Lower bounds from smaller clusters, for charges (+5, −1, −1, −1, −2) of masses (∞, 1, 1, 1, 1) in a plane

Five point charges move in a continuous plane, with H = Σ pᵢ²/2mᵢ + Σᵢ<ⱼ qᵢqⱼ/rᵢⱼ and ħ = 1. Particles 1 to 5 have charges +5, −1, −1, −1, −2 and masses ∞, 1, 1, 1, 1. E is the bottom of the spectrum. No exclusion principle is imposed, as if identical particles were bosons or all had different internal states. Labels such as 12 name groups of particles. Bound E by splitting H.

Bounds are rounded outwards (lower ones down, upper ones up). Gaps, and percentages of them, come from the printed numbers.

If H is split into pieces, E is at least the sum of their ground energies. An attraction −g/r with kinetic energy νk²/2, where the momentum k is conjugate to the separation, has the ground energy −2g²/ν. An isolated pair has ν = 1/mᵢ + 1/mⱼ:
attracting pairs | g | ν | energy alone
12, 13, 14 | 5 | 1 | −50
15 | 10 | 1 | −200

Drop the repulsions (23, 24, 25, 34, 35, 45) and divide each particle's kinetic energy equally among its attractions. Rounded down, the pairs get ν₁₂ = ν₁₃ = ν₁₄ = ν₁₅ = 1, so E ≥ −2[3 × 25/1 + 100/1] = −350.00. Letting each k mix in the other particles' momenta was found to gain under 2%.

A triple can also keep part of a repulsion. Each takes a positive part of the kinetic form, which fixes its three ν (rounded here, with their shares of the isolated values; the rest of each is spent in triples that lack that pair). Its energy is at least inf (hφ)/φ for its Hamiltonian h and any φ > 0 (Barta). Here log φ is a polynomial of 255 terms in compactified distances, and Bernstein expansions verify the infimum. With optimized shares:
123 (and likewise 124, 134): potential −1.125/r₁₂ − 1.125/r₁₃ + 1/r₂₃, with ν₁₂ = 0.2650 (27%), ν₁₃ = 0.2650 (27%), ν₂₃ = 0.4608 (23%). Its pair 12 alone would have −9.552, and the triple is above −11.373.
125 (and likewise 135, 145): potential −2.75/r₁₂ − (10/3)/r₁₅ + 2/r₂₅, with ν₁₂ = 0.4674 (47%), ν₁₅ = 0.3333 (33%), ν₂₅ = 0.7245 (36%). Its pair 15 alone would have −66.67, and the triple is above −71.976.
So E ≥ −3 × 11.373 − 3 × 71.976 ≥ −250.05.

From above, 300 correlated Gaussians give E ≤ −245.95, in ball arithmetic. Relative to that energy:
pieces | E ≥ | gap | seconds
pairs, equal shares | −350.00 | 42% | –
triples | −250.05 | 1.7% | 83
Thus −250.05 ≤ E ≤ −245.95, from the row for triples. Triples close 96% of the gap that pairs leave.

The rest is uncertified. The triples' own trial energies add up to −248.63, so up to about 35% of their gap comes from bounding them, and the rest from the splitting. With the repulsions dropped, the best triples would give about −350. In the Gaussian state the repulsion is 18.8 (23, 24, 34) and 58.9 (25, 35, 45), or 75% of the pairs' gap of 104.05. Each triple's mean in that state exceeds its bound. The last column is the loss, relative to |E|, of the best splitting without that triple and its copies.
triple | mean | excess, over all copies | loss without it
123 (×3) | −10.829 | 1.632 | 8.2%
125 (×3) | −71.155 | 2.463 | 28%

The relaxations' optimal ⟨1/r⟩, beside the Gaussian state's:
pairs | coupling | triples' optimum | Gaussians
12, 13, 14 | −5 | 12 | 12.3
15 | −10 | 38 | 38.5
23, 24, 34 | +1 | 5.5 | 6.26
25, 35, 45 | +2 | 9.3 | 9.82